A Delsarte–Yudin test of the 2-element subsets of 14 objects as a ground state of 1/(r² + 2) on S¹²

N = 91 classical particles lie on the unit sphere in ℝ¹³, and r is the chord between two. The energy E sums 1/(r² + 2) over all 4095 pairs, and E₀ is its minimum. The candidate is the vectors in ℝ¹⁴ with 2 entries 12 and 12 entries −2, normalized, in the hyperplane of zero sum.

Bounds are rounded outwards (lower ones down, upper ones up). Unlike other decimals, differences from a bound (also as percentages) use its printed value.

Each has squared length 336. Moving j of the positive entries, in C(2, j) C(12, j) ways, lowers the dot product by 196j, so the inner product of the unit vectors is 1 − (7/12)j.

With t = x·y = 1 − r²/2, a pair has f(t) = 1/(4 − 2t). The zonal polynomials of S¹² are P₁ = t, P₂ = (13t² − 1)/12, P₃ = (5t³ − t)/4, P₄ = (85t⁴ − 30t² + 1)/56, … Decimals are calculated from unrounded values, and then rounded.
t | partners n | f | P₂ | P₃ | P₄
−1/6 | 66 | 3/13 | −23/432 | 31/864 | 43/10368
5/12 | 24 | 6/19 | 181/1728 | −95/6912 | −4877/165888
So E/N = ½ Σ n f = 2817/247. The candidate's structure factors S_k = 1 + Σ n P_k are S₁ = 0, S₂ = 0, S₃ = 875/288, S₄ = 1309/2304, so it's a 2-design. Any configuration's S_k are sums of squares, and for h = Σ c_k P_k,
2E/N = 91c₀ − h(1) + Σ n (f − h) + Σ_(k≥1) c_k S_k.
A bound needs h ≤ f and c₁, c₂, … ≥ 0.

Interpolating f at its own −1/6, −1/6, 5/12, 5/12 gives Newton coefficients 3/13, 18/169, 216/3211, 2592/61009, and h = 202086/793117 + (3114/23465) P₁ + (46656/793117) P₂ + (10368/305045) P₃. It proves E₀/N ≥ 11.3532, and misses the candidate by (c₃S₃)/2 ≈ 0.052.

In an ideal 3-design, the 90 partners would have Σt = −1, Σt² = 6, Σt³ = −1. Gauss quadrature puts them at the roots of 77t² + 12t − 5, that is at −0.3444, 0.1885, with weights 33.72, 56.28. Let h touch f nearby. The divided differences of f at −1/3, −1/3, 1/5, 1/5 are
order 0: 3/14, 3/14, 5/18, 5/18
order 1: 9/98, 5/42, 25/162
order 2: 5/98, 25/378
order 3: 25/882
Newton's products expand as
t + 1/3 = 1/3 + P₁
(t + 1/3)² = 22/117 + (2/3) P₁ + (12/13) P₂
(t + 1/3)²(t − 1/5) = 8/585 + (8/45) P₁ + (28/65) P₂ + (4/5) P₃
So h = 13151/51597 + (1039/7938) P₁ + (340/5733) P₂ + (10/441) P₃. The slack f − h = (25/882)(t + 1/3)²(t − 1/5)²/(2 − t) is nonnegative on [−1, 1). Hence E₀/N ≥ (91c₀ − h(1))/2 = (91 × 13151/51597 − 3713/7938)/2, and
11.3631 ≤ E₀/N ≤ 11.4049.

These bounds differ by 0.0418, which is 57% of the 0.0732 saved over random positions. Of the slack, 3.9% comes from t = −1/6, 13.6% from t = 5/12 and 82.5% from S₃. The candidate is not a ground state: numerical descent reaches a verified E/N ≤ 11.3644, which is below the candidate's E/N by 0.0405, or 97% of the gap. So 11.3631 ≤ E₀/N ≤ 11.3644.

Lower degrees give 11.18 (degree 1, contacts at −0.011) and 11.315 (degree 2, contacts at −1, 0.056).